Temple's bound by hand for the lowest Pᵉ level of charges −1, −1, +2 with masses 3, 1, 27

Particles 1, 2 and 3 have charges −1, −1, +2 and masses 3, 1, 27, and move in continuous space. With ħ = 1,
H = p₁²/6 + p₂²/2 + p₃²/54 − 2/r₁ − 2/r₂ + 1/r₁₂,
where r₁ and r₂ are measured from particle 3 and p₃ = −p₁ − p₂.
The Pᵉ sector has L = 1 and even parity. It has no s orbitals, so its continuum starts at E∞ = −1.35, the 2p energy of the pair (1, 3), whose reduced mass is 2.7. Enclose its lowest level E₁ with a single exponential, relative to the binding energy B = E∞ − E₁.

Bounds are rounded outwards (lower ones down, upper ones up). Gaps and the final percentages come from the printed numbers.

Removing the recoil. Particle 3's kinetic energy and a share of particle 1's attraction form a hydrogenic problem, with no s wave in this sector, so p₃²/54 − 0.2/r₁ ≥ −27 × 0.2²/8. That leaves an atom with a fixed centre:
H ≥ H′ = p₁²/6 + p₂²/2 − 1.8/r₁ − 2/r₂ + 1/r₁₂ − 0.135

The next level. Removing the positive term 1/r₁₂ lowers the first levels to −1.85 (2p2p), −1.57222… (2p3p), −1.475 (2p4p) and −1.43 (2p5p). On 2p2p, 2p3p and 2p4p, r₁₂ has the matrix D ≈ [2.6917, −0.84103, −0.34593; −0.84103, 6.3375, −1.8552; −0.34593, −1.8552, 11.550], and by Cauchy–Schwarz 1/r₁₂ is at least the operator that is D⁻¹ on them and 0 elsewhere (Bazley's projection). Adding D⁻¹ to their energies gives [−1.45757, 0.05826, 0.02111; 0.05826, −1.39800, 0.02973; 0.02111, 0.02973, −1.38301], with eigenvalues −1.49328, −1.41045 and −1.33485. 2p5p and the higher states stay put, so, rounding down, E₂ ≥ −1.43. With no level in between, (H − E₁)(H + 1.43) ≥ 0, which is Temple's E₁ ≥ ⟨H⟩ − σ²/(−1.43 − ⟨H⟩) for a state with ⟨H⟩ < −1.43 and variance σ².

An uncorrelated function. Take φ = A exp(−2.7r₁ − 0.4r₂), with wⱼ = xⱼ + iyⱼ, A = w₁z₂ − z₁w₂ and θᵢ the angle at particle i:
Hφ/φ ≈ −1.432963 − 158/(135r₂) + 1/r₁₂ − 0.04 cos θ₃.
Here ⟨1/r₂⟩ = 0.2, ⟨1/r₁₂⟩ ≈ 0.19597 and ⟨cos θ₃⟩ = 0, so ⟨H⟩ ≈ −1.432963 − 0.234074 + 0.195970 = −1.471067, which rounds up to −1.47106. Also ⟨1/r₁₂²⟩ ≈ 0.050449, ⟨1/r₂²⟩ = 4/75, ⟨1/(r₂r₁₂)⟩ ≈ 0.050973, ⟨cos² θ₃⟩ = 0.2 and ⟨cos θ₃/r₁₂⟩ ≈ 0.0087255. The covariances of 1/r₂, 1/r₁₂ and cos θ₃ are
[0.013333, 0.011779, 0; 0.011779, 0.012045, 0.0087255; 0, 0.0087255, 0.20000].
Weighted by the coefficients in Hφ/φ, the diagonal gives 0.018263 + 0.012045 + 0.000320 and the cross terms −0.028270, so σ² ≈ 0.002358. Subtracting 0.002358/0.04106 gives −1.5285 ≤ E₁ ≤ −1.47106.

For scale, a separate calculation with 126 Hylleraas terms gives −1.479751 ≤ E₁ ≤ −1.479740, whose upper end gives B ≈ 0.130. These are several choices of exp(−αr₁ − βr₂ + γr₁₂), some tuned on a coarse grid:
choice | α, β, γ | E₁ ≤ | σ² | E₁ ≥ | gap/B
hydrogenic | 2.7, 0.9642…, 0 | −1.3946 | 0.0475 | none, as ⟨H⟩ > −1.43 | –
tuned for ⟨H⟩ at γ = 0 | 2.7, 0.55, 0 | −1.4780 | 0.003475 | −1.5504 | 0.56
tuned for Temple at γ = 0 | 2.7, 0.4, 0 | −1.47106 | 0.002358 | −1.5285 | 0.44
tuned for ⟨H⟩ | 2.7, 0.6, 0.05 | −1.4782 | 0.00285 | −1.5374 | 0.46
tuned for Temple | 2.7, 0.4, 0 | −1.47106 | 0.002358 | −1.5285 | 0.44
exact cusps | 2.7, 0.9642…, 0.375 | −1.4512 | 0.0326 | −2.99 | 12

One more term, ψ = (1 + t f) A exp(−2.7r₁ − 0.4r₂), with t chosen for the lower bound:
f | t | E₁ ≤ | σ² | E₁ ≥ | gap/B
r₁₂ | 0.016 | −1.4693 | 0.00226 | −1.5269 | 0.44
r₂² | 0.004 | −1.46526 | 0.002144 | −1.5261 | 0.47
The table leaves out f = r₁₂², r₁r₂ cos θ₃, (r₁ − r₂)², r₁r₂, r₁, r₂ and (r₁₂ − r₂), each of which removes under 3% of the lower bound's error. For f = r₂², in Lehmann's form, E₁ ≥ −1.43 + ‖(H + 1.43)ψ‖²/⟨ψ|H + 1.43|ψ⟩ ≈ −1.43 − (0.004045 + 0.1893t + 4.911t²)/(0.04107 + 2.489t − 13.91t²), which at t = 0.004 is at least −1.5261.

Measured from −1.479740, that function's upper bound is 11% of B higher and its lower bound 36% lower, against 280% without repulsion. Bazley's small matrix itself gives E₁ ≥ −1.4933, which is 10% lower, and so beats every Temple bound from these one- and two-term functions.